Temple's bound with a proved gap for a 12-site piece of the triangular lattice in the Hubbard model

The sites, with one orbital each, lie on a triangular grid:

     1               2
   3   4       5   6
 7   8   9  10  11
          12

The 18 nearest-neighbour bonds are 3–4, 5–6, 7–8–9–10–11, 1–3, 1–4, 2–6, 3–7, 3–8, 4–8, 4–9, 5–10, 5–11, 6–11, 9–12 and 10–12. The Hamiltonian is H = −t Σ hᵢⱼ + U Σ nᵢ↑nᵢ↓, where hᵢⱼ = Σσ (c†ᵢσ cⱼσ + h.c.) hops along a bond. Here t = 1 and U = 4, so energies are in units of t.

With three electrons and total spin 1/2, this finite lattice model has 572 multiplets, with energies E₀ ≤ E₁ ≤ …. We bound E₀ from both sides, using only products of the Hamiltonian with vectors.

Bounds are rounded outwards: lower ones (including Temple's ρ) down, and upper ones (the mean energies) up. Differences and percentages come from the printed numbers.

Temple's inequality says that a state with mean energy m and variance σ² gives E₀ ≥ m − σ²/(ρ − m), provided that m < ρ ≤ E₁. It follows from ⟨(H − E₀)(H − ρ)⟩ ≥ 0. A Ritz value for E₁ is an upper bound, so it can't serve as ρ. But the repulsion is positive, so no level Eⱼ falls as U grows, and at U = 0 all are known. The one-electron levels are −3.3892, −2.7644, −1.6029, −0.6180, −0.4959, 0.1111, 1 (twice), 1.3695, 1.6180, 1.7199 and 2.0519. Listing their occupations from the lowest up, the free doublets begin:

level | occupations | energy
E₀ | 21 | −9.5428
E₁ | 12 | −8.9180
E₂ | 201 | −8.3813
E₃–E₄ | 111 | −7.7565
E₅ | 2001 | −7.3964

The free E₁ gives ρ = −8.918, but at U = 4 the best trial state has m = −9.013166, which leaves little room. So start from E₂ ≥ −8.382 and raise U in steps, with the start and the steps planned from the numerical low spectrum up to the final U. Eⱼ ≥ x means that at most j levels lie below x, so finding i of them in a window under x leaves at most j − i below the window, there and at all larger U. Residuals verify each value to 10⁻⁴ (<0.01 s in all, without the planning).

U | known | eigenvalues found below that | conclusion
4 | E₂ ≥ −8.382 | −8.4087 | E₁ ≥ −8.409

So ρ = −8.409 is valid at U = 4. The trial states are Lanczos vectors grown from the free ground doublet, which has Σ⟨nᵢ↑nᵢ↓⟩ = 2×0.0056 + 0.00002 + 0.0389 + 2×0.0452 + 2×0.0053 + 0.0015 + 0.0254 + 0.0173 + 0.0027 ≈ 0.1980, and so m ≈ −9.5428 + 4×0.1980. The tridiagonal matrix begins with −8.75, 1.80, −3.11, −2.33, −0.65 on its diagonal and 1.59, 2.26, 2.40, 3.72 beside it. Lehmann's bound is Temple's for the vector of the same Krylov space that makes it highest. Widths are shares of the 0.262 that m gains in all.

Lanczos steps | m ≥ E₀ | σ² | ρ − m | Temple | width | Lehmann | width
0 | −8.751 | 2.54 | 0.342 | −16.2 | 2843% | −16.2 | 2843%
1 | −8.986 | 0.109 | 0.577 | −9.18 | 74% | −9.17 | 70%
2 | −9.006 | 0.0211 | 0.597 | −9.042 | 14% | −9.036 | 11%
3 | −9.0103 | 0.00916 | 0.6013 | −9.026 | 6.0% | −9.0199 | 3.7%
4 | −9.0119 | 0.00398 | 0.6029 | −9.0186 | 2.6% | −9.0156 | 1.4%
6 | −9.01298 | 0.000814 | 0.60398 | −9.0144 | 0.54% | −9.01366 | 0.26%
8 | −9.013151 | 0.000078 | 0.604151 | −9.01329 | 0.053% | −9.013231 | 0.031%
10 | −9.013166 | 0.0000074 | 0.604166 | −9.013179 | 0.0050% | −9.013174 | 0.0031%

Taking E₀ ≈ −9.013166, after one step the upper bound is off by 0.027 and Temple's by 0.17. The inequality allows the admixed states to sit at ρ, 0.604 above E₀, while their typical excitation energy σ²/(m − E₀) is 0.109/0.027 ≈ 4.0. Temple's last bound is −9.013179, and Lehmann's best gives −9.013174 ≤ E₀ ≤ −9.013166. This doublet is nondegenerate, with the next at least 0.604166 higher.